Casimir bounds for a Heisenberg magnet on an infinite decorated chain of three sites per cell

Site i has spin sᵢ and spin vector Sᵢ (ħ = 1). H is the sum of h over all shifts of the site numbers by multiples of 3. Enclose the ground-state energy per cell, e₀, for
  (a) h = S₁·S₂ + 3S₁·S₃ + S₂·S₃ + 2S₂·S₆ + S₃·S₄ + S₃·S₆, with all spins 1/2
  (b) h = S₁·S₂ + S₁·S₃ + S₂·S₃ + S₂·S₆ + S₃·S₄ + S₃·S₆, with spin 5/2 on sites 1 and 2; 1/2 on site 3

Bounds are rounded outwards (lower ones down, upper ones up). Percentages come from the rounded numbers as printed.

(a) Giving each term its own lowest eigenvalue, e₀ ≥ −27/4. Larger blocks can do better, and the addition of angular momenta solves some of them. Translates of a term count as the same term.

If the spins of two groups of sites add up to p ≥ q, the scalar product of their spin vectors is at least −q(p + 1). Allowing stars (a site with some of its neighbours), write h as the sum of the left sides in
  S₁·(S₂ + S₃) ≥ −(1/2)·2 = −1
  S₆·(S₂ + S₄) ≥ −1
  (1/2)S₆·(S₂ + S₄ + S₅ + S₇) ≥ −(1/2)·(1/2)·3 = −3/4
  (1/2)S₆·(S₂ + S₃ + S₄ + S₅ + S₇ + S₉) ≥ −(1/2)·(1/2)·4 = −1
The shared terms add up: 1 + 1 + 1/2 + 1/2 = 3 for S₁·S₃; 1 + 1/2 + 1/2 = 2 for S₂·S₆; 1/2 + 1/2 = 1 for S₂·S₃, S₃·S₄; (1/2)·2 = 1 for S₃·S₆. So e₀ ≥ −15/4 = −3.75.

Over all pairs of a group with total spin S, Σ Sᵢ·Sⱼ = [S(S+1) − Σ sᵢ(sᵢ+1)]/2. Allowing fully connected groups, write h as the sum of the left sides in
  (1/4)S₂·(S₁ + S₆) ≥ −(1/4)·(1/2)·2 = −1/4
  (5/4)S₆·(S₂ + S₄) ≥ −(5/4)·(1/2)·2 = −5/4
  (1/4)S₆·(S₂ + S₄ + S₇) ≥ −(1/4)·(1/2)·(5/2) = −5/16
  (3/4)[S₁·S₂ + S₁·S₃ + S₂·S₃] ≥ (3/4)(3/4 − 3·(3/4))/2 = −9/16
  (1/4)[S₂·S₃ + S₂·S₆ + S₃·S₆] ≥ (1/4)(3/4 − 3·(3/4))/2 = −3/16
  (3/4)[S₃·S₄ + S₃·S₆ + S₄·S₆] ≥ −9/16
Here 1/4 + 3/4 = 1 for S₁·S₂, S₃·S₄, S₃·S₆; 1/4 + 5/4 + 1/4 + 1/4 = 2 for S₂·S₆; 5/4 + 1/4 + 3/4 + 3/4 = 3 for S₁·S₃; 3/4 + 1/4 = 1 for S₂·S₃. So e₀ ≥ −25/8 = −3.125. Allowing bipartite blocks (two groups with every bond between them) gains nothing.

For an upper bound, take the state, repeated every six sites, with
  S₂ + S₄ (spin 1) and S₆ coupled to spin 1/2 down, with scalar product −1 and ⟨S₂ᶻ⟩ = ⟨S₄ᶻ⟩ = −1/3, ⟨S₆ᶻ⟩ = 1/6
  S₅ + S₇ (spin 1) and S₉ coupled to spin 1/2 up, with scalar product −1 and ⟨S₅ᶻ⟩ = ⟨S₇ᶻ⟩ = 1/3, ⟨S₉ᶻ⟩ = −1/6
In a group of sites at its largest spin p, Sᵢ acts as sᵢ/p times the group's spin, and an inner bond gives sᵢsⱼ. The moments follow from a rule: if spins p and q are coupled to total spin S with Sᶻ = S, the first has the mean z component [S(S+1) + p(p+1) − q(q+1)]/(2S + 2). A bond between separate factors of the state gives ⟨Sᵢᶻ⟩⟨Sⱼᶻ⟩. Two cells give e₀ ≤ [(1/3)·(−1/3) + 3·(−1/2) + (−1/3)·(−1/6) + 2·(−1/2) + (−1/6)·(−1/3) + (−1/6)·(1/6) + (−1/3)·(1/3) + 3·(−1/2) + (1/3)·(1/6) + 2·(−1/2) + (1/6)·(1/3) + (1/6)·(−1/6)]/2 = −91/36 ≤ −2.5277.

Hence −3.125 ≤ e₀ ≤ −2.5277, a gap of 24% of the trial energy's depth below the spectrum's mean (at 0). A ring of 12 sites gives −2.657 (uncertified).

(b) Term by term, e₀ ≥ −33/2.

Allowing stars, write h as the sum of the left sides in
  (1/2)S₄·(S₃ + S₅ + S₆) ≥ −(1/2)·(5/2)·(9/2) = −45/8
  (1/2)S₂·(S₁ + S₃ + S₆) ≥ −45/8
  (1/2)S₆·(S₂ + S₃ + S₄ + S₅ + S₇ + S₉) ≥ −(1/2)·(1/2)·12 = −3
Here 1/2 + 1/2 = 1 for S₃·S₄, S₁·S₂, S₁·S₃, S₂·S₃, S₂·S₆; (1/2)·2 = 1 for S₃·S₆. So e₀ ≥ −57/4 = −14.25.

Allowing fully connected groups, write h as the sum of the left sides in
  (1/2)S₆·(S₂ + S₇) ≥ −(1/2)·(1/2)·6 = −3/2
  (1/2)S₆·(S₂ + S₃ + S₇ + S₉) ≥ −(1/2)·(1/2)·7 = −7/4
  S₁·S₂ + S₁·S₃ + S₂·S₃ ≥ (3/4 − 2·(35/4) − 3/4)/2 = −35/4
Here 1/2 + 1/2 = 1 for S₂·S₆, S₃·S₄; (1/2)·2 = 1 for S₃·S₆. So e₀ ≥ −12. Allowing bipartite blocks gains nothing.

For an upper bound, take the state, repeated every six sites, with
  S₁ + S₆ (spin 3) and S₂ coupled to spin 1/2 up, with scalar product −10 and ⟨S₁ᶻ⟩ = 10/9, ⟨S₂ᶻ⟩ = −5/6, ⟨S₆ᶻ⟩ = 2/9
  S₄ + S₉ (spin 3) and S₅ coupled to spin 1/2 down, with scalar product −10 and ⟨S₄ᶻ⟩ = −10/9, ⟨S₅ᶻ⟩ = 5/6, ⟨S₉ᶻ⟩ = −2/9
Two cells give e₀ ≤ [−25/3 + (10/9)·(−2/9) + (−5/6)·(−2/9) − 5/3 + (−2/9)·(−10/9) + (−2/9)·(2/9) − 25/3 + (−10/9)·(2/9) + (5/6)·(2/9) − 5/3 + (2/9)·(10/9) + (2/9)·(−2/9)]/2 = −799/81 ≤ −9.8641.

Hence −12 ≤ e₀ ≤ −9.8641, a gap of 22% of the trial energy's depth below the spectrum's mean (at 0).